Ground-state conditions on ⟨Z⟩ for the spin-1/2 anisotropic XY model in a field on the bilayer triangular lattice, J = (1, 1), η = −0.5, h = 3

Spins 1/2 with Pauli matrices X, Y, Z sit on the infinite bilayer triangular lattice. Its 2D cell has two sites (A1, A2), and A1(1,0) is A1 shifted by (1,0) cells. Each cell's seven bonds form two symmetry classes:
class 1, J₁ = 1: A1–A1(1,0), A1–A1(0,1), A1–A1(1,−1), A2–A2(1,0), A2–A2(0,1), A2–A2(1,−1) (in a layer, making separate nets)
class 2, J₂ = 1: A1–A2 (rungs, making dimers)
H = Σ J (XᵢXⱼ + η YᵢYⱼ) − h Σ Zᵢ counts each bond once, with η = −0.5 and h = 3. Bound m, the mean of ⟨Z⟩ over the sites, from both sides, for every periodic state that has the least energy per site, e.

Bounds and ranges are rounded outwards (lower ends down, upper ends up), and a tiny safety margin can shift even round values. Widths and percentages come from the printed numbers.

Let x₁, x₂ be the means of ⟨XX⟩ over each class, y₁, y₂ those of ⟨YY⟩ over each class and m that of ⟨Z⟩ over the sites. Then e = 3x₁ + 0.5 x₂ − 1.5 y₁ − 0.25 y₂ − 3m. A ground state is stationary, ⟨[H, O]⟩ = 0 for any local O. It is also stable, ⟨P†[H, P]⟩ ≥ 0, as no local operator P can lower its energy (Bratteli–Kishimoto–Robinson). Both conditions are linear in the state, so they survive averaging over symmetries.

Call A1 site 0 and its neighbours A1(1,0), A1(−1,0), A1(0,1), A1(0,−1), A1(1,−1), A1(−1,1), A2 sites 1 to 7. Then
  [H, X₀]/2i = −3Y₀ + 0.5 Z₀Y₁ + 0.5 Z₀Y₂ + 0.5 Z₀Y₃ + 0.5 Z₀Y₄ + 0.5 Z₀Y₅ + 0.5 Z₀Y₆ + 0.5 Z₀Y₇
  [H, Y₀]/2i = 3X₀ + Z₀X₁ + Z₀X₂ + Z₀X₃ + Z₀X₄ + Z₀X₅ + Z₀X₆ + Z₀X₇
For P = aX₀ + ibY₀, stability reads a²(3m + 3y₁ + 0.5 y₂) + 2ab(−3) + b²(3m − 6x₁ − x₂) ≥ 0 for all real a and b. In particular a = ±b gives 6m + 3y₁ + 0.5 y₂ − 6x₁ − x₂ − 6 ≥ 0 and 6m + 3y₁ + 0.5 y₂ − 6x₁ − x₂ + 6 ≥ 0.
Stationarity of Y₀X₁, with equivalent strings merged and A1(2,0) as site 8, A1(1,1) as site 9 and A2(1,0) as site 11, is
  1.5 m + 3x₁ − 3y₁ + ⟨Y₀Z₁Y₃⟩ + 0.5 ⟨Y₀Z₁Y₈⟩ + ⟨Y₀Z₁Y₉⟩ + 0.5 ⟨Y₀Z₁Y₁₁⟩ + ⟨Z₀X₁X₂⟩ + 2⟨Z₀X₁X₃⟩ + 2⟨Z₀X₁X₄⟩ + ⟨Z₀X₁X₇⟩ = 0.

Any state bounds e from above. These repeat a unit along the given cell vectors, perhaps with commuting or disjoint gates on top, so that interval arithmetic can evaluate them on the infinite lattice.
optimized unit | repeated by | e ≤
six unentangled spins | (1,1) (1,−2) | −3.0833
six spins with 21 commuting gates exp(−iθSᶻSᶻ), one a bond, in local axes | (1,1) (1,−2) | −3.4974
one 16-site cluster | (3,−2) (1,2) | −3.3676
one 16-site cluster joined by four 4-site gates | (2,−2) (1,3) | −3.4993

The matrix ⟨P†Q⟩ over any list of operators is positive semidefinite in every state. A ground state averaged over symmetries keeps its energy, so entries can be equated under translations and 24 point operations, and many vanish or coincide by spin symmetries and time reversal. Optimizing over the remaining entries, or moments, is a semidefinite program, whose dual certificate is verified in interval arithmetic. The list is centred on A1, with 1 included, and reach is the sum of an operator's sites' distances from the centre, in bonds. This positivity uses X, Y, Z to reach 2 (78); H's own bond strings to reach 2 (26); other Pauli strings on bonds to reach 1 (49); products of spins two steps apart to reach 2 (297). Stability uses X, Y, Z to reach 2 (78); bond strings to reach 1 (63). The equations come from those short products O of two listed operators whose commutator needs no new moment. Each row minimizes and maximizes m, and also e where no trial energy is assumed.
row | constraints | moments | equations | m | width, of the possible 2 | e | seconds for m
1 | positivity, and e at most the unentangled state's | 859 | 0 | 0.395 to 1.000 | 30% | ≥ −3.5599 | 3
2 | positivity, and e at most the best trial state's | 859 | 0 | 0.703 to 0.929 | 11% | ≥ −3.5599 | 3
3 | positivity and stationarity, with no trial state | 859 | 18 | −0.850 to 0.882 | 87% | −3.5593 to 4.2293 | 2
4 | row 3, and stability for P on one site | 859 | 18 | 0.534 to 0.882 | 17% | −3.5593 to −2.9999 | 3
5 | row 3, and stability for sums of one-site operators | 943 | 27 | 0.613 to 0.881 | 13% | −3.5593 to −3.1028 | 3
6 | row 5, with bond strings in those sums | 1367 | 78 | 0.793 to 0.873 | 4.0% | −3.5593 to −3.4979 | 5
7 | row 6 without stationarity | 1367 | 0 | 0.768 to 0.874 | 5.3% | −3.5598 to −3.4939 | 6
8 | row 6, and e at most the best trial state's | 1367 | 78 | 0.793 to 0.873 | 4.0% | ≥ −3.5593 | 6
9 | row 8 with longer lists | 3296 | 160 | 0.811 to 0.869 | 2.9% | ≥ −3.5478 | 40

Row 9 takes X, Y, Z to reach 3 (168); H's own bond strings to reach 4 (122); other Pauli strings on bonds to reach 2 (91) for positivity and X, Y, Z to reach 3 (168) for stability. The trial energy alone (row 2) leaves a window of 0.226, stability and stationarity alone (row 6) leave 0.08, and together (row 8) they leave 0.08. With no wavefunction at all, the conditions prove e ≤ −3.4979, which beats the unentangled state but not the best one.

The rows' certificates aren't printed. Row 9 gives the best lower bound on e, and a trial state the best upper one. So −3.5478 ≤ e ≤ −3.4993, which is 0.4160 to 0.4645 below the unentangled state's −3.0833. Diagonalizing 16 sites with periods (3,−2) (1,2) gives an uncertified −3.5314.
The result is 0.811 ≤ m ≤ 0.869, from row 9. The unentangled state has 0.833, and the best trial state has 0.873, which is ruled out. Row 8 also bounds other symmetry-averaged means:
mean | proved range
x₁ | −0.204 to −0.140
x₂ | −0.337 to −0.182
y₁ | 0.174 to 0.267
XX on A1–A2(1,0) (2 steps apart) | 0.012 to 0.125
XX on A1–A1(1,1) (2 steps apart) | −0.005 to 0.215
XX on A1–A2(1,1) (3 steps apart) | −0.251 to 0.091

At other fields, row 6 needs no trial state to give:
h | m | e | width of e's range, relative to its lower end
1 | −0.032 to 0.703 | −2.2937 to −1.4048 | 39%
2 | 0.530 to 0.805 | −2.7981 to −2.5811 | 7.8%
4 | 0.894 to 0.915 | −4.4352 to −4.4157 | 0.44%
5 | 0.933 to 0.940 | −5.3570 to −5.3492 | 0.15%
7 | 0.964 to 0.967 | −7.2626 to −7.2605 | 0.029%